Periodic minorants for the fluxonium potential 4φ² − 16 cos φ + 1.6 cos 2φ

A Josephson junction shunted by an inductor, at zero flux, has H = 4n² + V in units of its charging energy, with V = 4φ² − 16 cos φ + 1.6 cos 2φ. Here n = −i d/dφ, and φ runs over the whole line. Bound the two lowest levels, E₀ and E₁.

Bounds, including those on π² and E₁ − E₀, are rounded outwards (lower ones down, upper ones up). Gaps come from the printed numbers.

Replacing the cosines by −17.6 leaves an oscillator of frequency 8, so E₀ ≥ −13.60 and E₁ ≥ −5.60. To do better, take a whole number M, put z = cos(φ/M), and keep the first J of the positive terms in φ² = M²[2(1 − z) + (1/3)(1 − z)² + (4/45)(1 − z)³ + …], for |φ| ≤ πM. Neumann cuts at ±πM only lower the levels, so in each parity the lesser of the inner level and the least V outside is a lower bound. With M = 2, V > 139.2 outside, as π² > 9.8, and J = 1 gives V ≥ 12.8z⁴ − 44.8z² − 32z + 49.6 inside. The inner problem's lowest even and odd states ψ have the sign of a factor G, so μₜ = ∫zᵗGψ dφ are moments of a positive measure (Handy and Bessis). Write (H − E)Gh(z) = GR, with primes for d/dz. Then ∫GRψ dφ = 0 is their recursion.
For E₀, with G = 1 and μ₀ = 1:
  R = (z² − 1)h″ + zh′ + (12.8z⁴ − 44.8z² − 32z + 49.6 − E)h
  12.8μₜ₊₄ − 44.8μₜ₊₂ − 32μₜ₊₁ + [0.2(5t² + 248) − E]μₜ − t(t − 1)μₜ₋₂ = 0
  μ₄ = (−248 + 5E + 160μ₁ + 224μ₂)/64
  μ₅ = (−253μ₁ + 5Eμ₁ + 160μ₂ + 224μ₃)/64
  μ₆ = (−1716 + 35E + 1120μ₁ + 1032μ₂ + 10Eμ₂ + 320μ₃)/128
At E = −8.8,
  h = z⁴ − 2z³ + 1.6z² − 0.59z + 0.098
  h′ = 4z³ − 6z² + 3.2z − 0.59
  h″ = 12z² − 12z + 3.2
  R = 12.8z⁸ − 25.6z⁷ − 24.32z⁶ + 50.048z⁵ + 67.9744z⁴ − 159.568z³ + 102.3296z² − 26.182z + 2.5232
R is positive for −1 < z < 1. As h > 0 too, the local energy E + R/h exceeds E, and E₀ > −8.8 (Barta).
For E₁, with G = sin(φ/4) and μ₀ = 1:
  R = (z² − 1)h″ + (2z + 1)h′ + (12.8z⁴ − 44.8z² − 32z + 49.85 − E)h
  12.8μₜ₊₄ − 44.8μₜ₊₂ − 32μₜ₊₁ + [0.05(20t² + 20t + 997) − E]μₜ + tμₜ₋₁ − t(t − 1)μₜ₋₂ = 0
  μ₄ = (−997 + 20E + 640μ₁ + 896μ₂)/256
  μ₅ = (−20 − 1037μ₁ + 20Eμ₁ + 640μ₂ + 896μ₃)/256
  μ₆ = (−6899 + 140E + 4400μ₁ + 4038μ₂ + 40Eμ₂ + 1280μ₃)/512
At E = 3.36,
  h = z⁶ − 2z⁵ + 2z⁴ − 1.03z³ + 0.385z² − 0.11z + 0.0238
  h′ = 6z⁵ − 10z⁴ + 8z³ − 3.09z² + 0.77z − 0.11
  h″ = 30z⁴ − 40z³ + 24z² − 6.18z + 0.77
  R = 12.8z¹⁰ − 25.6z⁹ − 19.2z⁸ + 44.416z⁷ + 67.818z⁶ − 166.244z⁵ + 108.99664z⁴ − 19.6367z³ − 4.42759z² + 0.8545z + 0.226462
R is positive for −1 < z < 1, with minimum 0.0024 at z ≈ 0.818. Also h > 0, so E₁ > 3.36.

The table has the best bounds found for other M and J too, each with an exactly checked h. Diagonalization guides the choice of M, E and the highest moment, and the times leave out the lower orders run first. The gap is from E₀'s lower bound to its best upper bound, which is given below, relative to E₁ − E₀ ≈ 12.1.

M | J | highest moment in either parity | E₀ ≥ | E₁ ≥ | gap | seconds
2 | 1 | 16 | −8.417 | 3.55 | 0.0023 | 0.3
2 | 2 | 16 | −8.3906 | 3.685 | 1.2×10⁻⁴ | 0.3
3 | 1 | 20 | −8.402 | 3.634 | 0.0011 | 0.4
3 | 3 | 24 | −8.389116 | 3.69592 | 1.0×10⁻⁶ | 0.6
4 | 4 | 32 | −8.389103557 | 3.6960333 | 7.6×10⁻⁹ | 2
5 | 8 | 32 | −8.38910366 | 3.6960321 | 1.6×10⁻⁸ | 2

For M = 3 and J = 3 the potential is 51.2z⁶ − 76.8z⁴ − 67.2z³ + 50.4z² − 57.6z + 85.6. Moments up to z⁸, z¹², z¹⁶, z²⁰ and z²⁴ give E₀ ≥ −10.5, −8.428, −8.38988, −8.389143 and −8.389116.

From above, a Gaussian of variance v, and φ times it, have the energies
  1/v + 4v − 16 exp(−0.5v) + 1.6 exp(−2v)
  3/v + 12v − 16(1 − v) exp(−0.5v) + 1.6(1 − 4v) exp(−2v)

oscillator states of each parity | v | E₀ ≤ | E₁ ≤
1 | 0.3 | −8.359 | 3.785
4 | 0.3 | −8.38910319 | 3.6960410
12 | 0.3 | −8.389103465 | 3.6960345
45 | 0.2 | −8.389103465 | 3.6960345

So the best bounds put the transition energy E₁ − E₀ in [12.08513676, 12.08513806].